The anatomy of a DQG certificate for H₂SiCl⁻, (8e, 7o)

The model geometry is Cs, with these bond lengths in Å: Si–Cl 2.25; each Si–H 1.55. Angles: H1–Si–H2 91°, H1–Si–Cl 96°. H is the Coulomb Hamiltonian of 8 electrons in the 7 natural orbitals of a ¹A′ CASSCF/def2-SVP solution, with 13 inner orbitals (10 a′, 3 a″) kept full. This finite model is defined by its integrals in double precision, and its lower bounds say nothing about the continuum.

Orbitals (Cs labels; main atomic weights):
1 (a′): σ(Si–Cl); Cl 3p 77%, Si 3p 14%
2 (a′): σ(Si–H); H 1s 51%, Si 3s 31%
3 (a″): σ(Si–H); H 1s 62%, Si 3p 36%
4 (a′): on Si; Si 3p 59%, Si 3s 35%
5 (a′): σ*(Si–Cl); Si 3p 66%, H 1s 11%, non-valence 13%
6 (a″): σ*(Si–H); Si 3p 58%, H 1s 38%
7 (a′): σ*(Si–Cl, Si–H); H 1s 31%, Si 3p 29%, Si 3s 23%, non-valence 10%

The determinant Φ with occupations |2222000⟩ lies at −749.3819 hartree. E is H's lowest singlet eigenvalue, in millihartree (mEh) from there, and −E will be called the correlation energy. Which spin and symmetry blocks of the D, Q and G conditions carry the lower bound, and which squares hold its slack?

Energy bounds are rounded outwards (lower ones down, upper ones up). The gaps and percentages that follow come from the printed numbers, except the channels' shares in Φ and Ψ, which are rounded to add up to 100%.

⟨H⟩ is linear in the one- and two-electron density matrices (the moments), so its minimum under conditions that every state obeys is a lower bound, here certified in interval arithmetic. The minimizing moments are called the optimum. With annihilators a, occupations n = a†a and their total N, ⟨B†B⟩ ≥ 0 for any linear combination B of monomials aa (D), a†a† (Q) or a†a (G). For aaa (T1) or a†aa (T2), the three-electron terms cancel in ⟨B†B + BB†⟩ ≥ 0. T2′ is ⟨B†B + CC†⟩ ≥ 0, where C is of type a†aa and B adds single annihilators to it. The moments are spin-invariant, and obey the sum rules ⟨X(N − 8)⟩ = ⟨XS_z⟩ = 0 for X = 1 or a†a. So the 8 electrons form 10 singlet and 18 triplet pairs, and the 6 holes 6 and 9. The singlet operators are P(p,q) = (a_p↑a_q↓ + a_q↑a_p↓)/√2, P(p,p) = a_p↑a_p↓ and C(p,q) = (a†_p↑a_q↑ + a†_p↓a_q↓)/√2, and the triplets are represented by R(p,q) = a_p↑a_q↑ and M(p,q) = a†_p↑a_q↓. Each condition thus splits into a singlet and a triplet channel, which are matrices with a row for each operator.

Full CI (260 ¹A′ functions) gives a state Ψ with the leading weights |2222000⟩ 0.960, |2220200⟩ 0.013, |2112011⟩ 0.0058, |2202020⟩ 0.0044, |2202002⟩ 0.0018, |2022002⟩ 0.0016 and occupations 1.998, 1.983, 1.975, 1.962, 0.038, 0.024, 0.020. Ψ proves E ≤ −41.5175 and is numerically exact, so a lower bound's gap to that is its own slack. DQG gives E ≥ −45.39 in 0.1 s, a gap of 3.8725 mEh, or 9.3% of the correlation energy.

The multipliers found write H − L = Σ w B†B, with L the bound and w ≥ 0 in mEh, up to the sum rules and the spin average. So in Φ the squares add up to −L = 45.39 mEh. These are the largest, with the leading terms of each normalized B (all such details are uncertified).
block | terms of B that annihilate Φ | its other terms | w | ⟨B†B⟩ in Φ | product
Q singlet A′ | 0.79 P†(4,4) − 0.49 P†(2,4) + 0.21 P†(2,2) + … | 0.12 P†(5,5) + 0.06 P†(6,6) + 0.04 P†(5,7) + … | 614 | 0.019 | 11.7
G singlet A′ | 0.62 C(3,6) + 0.39 C(2,7) − 0.23 C(2,5) + … | 0.20 C(3,3) − 0.20 C(4,4) − 0.12 C(1,1) + 0.12 C(2,2) + 0.07 C(6,3) + … | 505 | 0.011 | 5.56
D singlet A′ | 0.69 P(7,7) + 0.61 P(6,6) − 0.33 P(5,7) + … | 0.09 P(3,3) + 0.07 P(2,2) + 0.05 P(4,4) + 0.02 P(2,4) + … | 359 | 0.015 | 5.39
G singlet A″ | 0.49 C(3,7) + 0.40 C(6,7) + 0.37 C(2,3) + … | 0.05 C(7,3) + 0.04 C(6,4) + 0.03 C(6,2) − 0.02 C(5,3) | 586 | 0.0055 | 3.22
That is 57% of the sum.

In Ψ they add up to the gap, and the bound would be exact if every B annihilated Ψ. These are the largest there.
block | terms of B that annihilate Φ | its other terms | w | ⟨B†B⟩ in Ψ | product
G singlet A′ | 0.62 C(3,6) + 0.39 C(2,7) − 0.23 C(2,5) + … | 0.20 C(3,3) − 0.20 C(4,4) − 0.12 C(1,1) + 0.12 C(2,2) + 0.07 C(6,3) + … | 505 | 0.00069 | 0.348
G singlet A″ | 0.47 C(2,3) + 0.45 C(1,3) + 0.45 C(7,6) + … | −0.03 C(7,3) − 0.02 C(6,2) + … | 129 | 0.0022 | 0.284
G singlet A″ | 0.50 C(6,7) − 0.47 C(2,6) − 0.39 C(3,7) + … | −0.04 C(7,3) − 0.03 C(6,2) + 0.02 C(5,3) − 0.01 C(6,4) | 164 | 0.0016 | 0.262
Q singlet A′ | 0.79 P†(4,4) − 0.49 P†(2,4) + 0.21 P†(2,2) + … | 0.12 P†(5,5) + 0.06 P†(6,6) + 0.04 P†(5,7) + … | 614 | 0.00043 | 0.264
That is 30% of the sum.

Each channel's share of those two sums, over all its squares before rounding, and the bound without it:
channel | rows | in Φ | in Ψ | E ≥ without it | factor on the gap
D singlet | 28 | 20% | 7% | −46.48 | ×1.28
D triplet | 21 | < 1% | < 1% | −45.39 | ×1.00
Q singlet | 28 | 37% | 19% | −50.79 | ×2.39
Q triplet | 21 | < 1% | 6% | −45.73 | ×1.09
G singlet | 49 | 25% | 47% | −57.87 | ×4.22
G triplet | 49 | 18% | 21% | −51.36 | ×2.54

Without the G singlet, the optimum violates G, for example on orbitals 2, 3 [σ(Si–H)], 6 [σ*(Si–H)] and 7 [σ*(Si–Cl, Si–H)]. Take B₁ = a†₇↓a₂↓, B₂ = a†₆↓a₃↓ and B₃ = a†₂↑a₇↑.
rounded mean of | Ψ | optimum
B₁†B₁ = n₂↓(1−n₇↓) = n₂↓ − n₂↓n₇↓ | 0.986 | 0.983
B₂†B₂ = n₃↓(1−n₆↓) = n₃↓ − n₃↓n₆↓ | 0.982 | 0.983
B₃†B₃ = (1−n₂↑)n₇↑ = n₇↑ − n₂↑n₇↑ | 0.004 | 0.013
B₁†B₂ = a†₂↓a₇↓a†₆↓a₃↓ = −a†₂↓a†₆↓a₇↓a₃↓ | 0.005 | 0.001
B₁†B₃ = a†₂↓a₇↓a†₂↑a₇↑ = a†₂↑a†₂↓a₇↓a₇↑ | −0.041 | −0.102
B₂†B₃ = a†₃↓a₆↓a†₂↑a₇↑ = −a†₂↑a†₃↓a₇↑a₆↓ | −0.038 | −0.098
For B = B₁ + B₂ + 8B₃, the last column gives ⟨B†B⟩ = 0.983 + 0.983 + 64×0.013 + 2×0.001 − 16×0.102 − 16×0.098 = −0.400, against 0.970 in Ψ.

Without the G triplet, the optimum violates G, for example on orbital 4 [on Si]. For B = a†₄↑a₄↓, B†B = (1−n₄↑)n₄↓ = n₄↓ − n₄↑n₄↓ has the mean 0.002 in Ψ, but −0.002 in that optimum.

Without the Q singlet, the optimum violates Q, for example on orbitals 4 [on Si], 5 [σ*(Si–Cl)] and 6 [σ*(Si–H)]. Take B₁ = a†₆↑a†₆↓, B₂ = a†₅↑a†₅↓ and B₃ = a†₄↑a†₄↓.
rounded mean of | Ψ | optimum
B₁†B₁ = (1−n₆↑)(1−n₆↓) = 1 − n₆↑ − n₆↓ + n₆↑n₆↓ | 0.983 | 0.982
B₂†B₂ = (1−n₅↑)(1−n₅↓) = 1 − n₅↑ − n₅↓ + n₅↑n₅↓ | 0.978 | 0.975
B₃†B₃ = (1−n₄↑)(1−n₄↓) = 1 − n₄↑ − n₄↓ + n₄↑n₄↓ | 0.017 | 0.015
B₁†B₂ = a₆↓a₆↑a†₅↑a†₅↓ = a†₅↑a†₅↓a₆↓a₆↑ | 0.006 | 0.011
B₁†B₃ = a₆↓a₆↑a†₄↑a†₄↓ = a†₄↑a†₄↓a₆↓a₆↑ | −0.038 | −0.075
B₂†B₃ = a₅↓a₅↑a†₄↑a†₄↓ = a†₄↑a†₄↓a₅↓a₅↑ | −0.116 | −0.119
For B = B₁ + B₂ + 9B₃, the last column gives ⟨B†B⟩ = 0.982 + 0.975 + 81×0.015 + 2×0.011 − 18×0.075 − 18×0.119 = −0.298, against 0.578 in Ψ.

Without the D singlet, the optimum violates D, for example on orbitals 4 [on Si], 5 [σ*(Si–Cl)] and 6 [σ*(Si–H)]. Take B₁ = a₄↓a₄↑, B₂ = a₅↓a₅↑ and B₃ = a₆↓a₆↑.
rounded mean of | Ψ | optimum
B₁†B₁ = n₄↑n₄↓ | 0.978 | 0.976
B₂†B₂ = n₅↑n₅↓ | 0.016 | 0.017
B₃†B₃ = n₆↑n₆↓ | 0.007 | 0.006
B₁†B₂ = a†₄↑a†₄↓a₅↓a₅↑ | −0.116 | −0.118
B₁†B₃ = a†₄↑a†₄↓a₆↓a₆↑ | −0.038 | −0.057
B₂†B₃ = a†₅↑a†₅↓a₆↓a₆↑ | 0.006 | −0.007
For B = B₁ + 4B₂ + 4B₃, the last column gives ⟨B†B⟩ = 0.976 + 16×0.017 + 16×0.006 − 8×0.118 − 8×0.057 − 32×0.007 = −0.280, against 0.306 in Ψ.

Without the Q triplet, the optimum violates Q, for example on orbitals 1 [σ(Si–Cl)], 5 [σ*(Si–Cl)] and 7 [σ*(Si–Cl, Si–H)]. Take B₁ = a†₁↑a†₅↑ and B₂ = a†₁↑a†₇↑.
rounded mean of | Ψ | optimum
B₁†B₁ = (1−n₁↑)(1−n₅↑) = 1 − n₁↑ − n₅↑ + n₁↑n₅↑ | 0.0004 | 0.0004
B₂†B₂ = (1−n₁↑)(1−n₇↑) = 1 − n₁↑ − n₇↑ + n₁↑n₇↑ | 0.0006 | 0.0003
B₁†B₂ = −(1 − n₁↑)a†₇↑a₅↑ | −0.0004 | −0.0009
In the last column the cross term's size exceeds the Cauchy–Schwarz limit √(0.0004×0.0003) = 0.0003. For B = B₁ + B₂, ⟨B†B⟩ = 0.0004 + 0.0003 − 2×0.0009 = −0.0011, against 0.0002 in Ψ.

Dropping a single symmetry block of G gives these lower bounds, and factors on the gap.
symmetry | rows | singlet | triplet
A′ | 29 | −56.52 (×3.87) | −50.48 (×2.31)
A″ | 20 | −47.67 (×1.59) | −46.40 (×1.26)

Adding three-index channels to DQG, one at a time:
added | rows | E ≥ | gap closed | seconds
T1 doublet | 112 | −42.354 | 78% | 0.2
T1 quartet | 35 | −44.82 | 15% | 0.1
T2′ doublet | 350 | −41.5388 | 99.4% | 1.3
T2′ quartet | 147 | −42.302 | 80% | 0.3
all four | 644 | −41.5388 | 99.4% | 1.5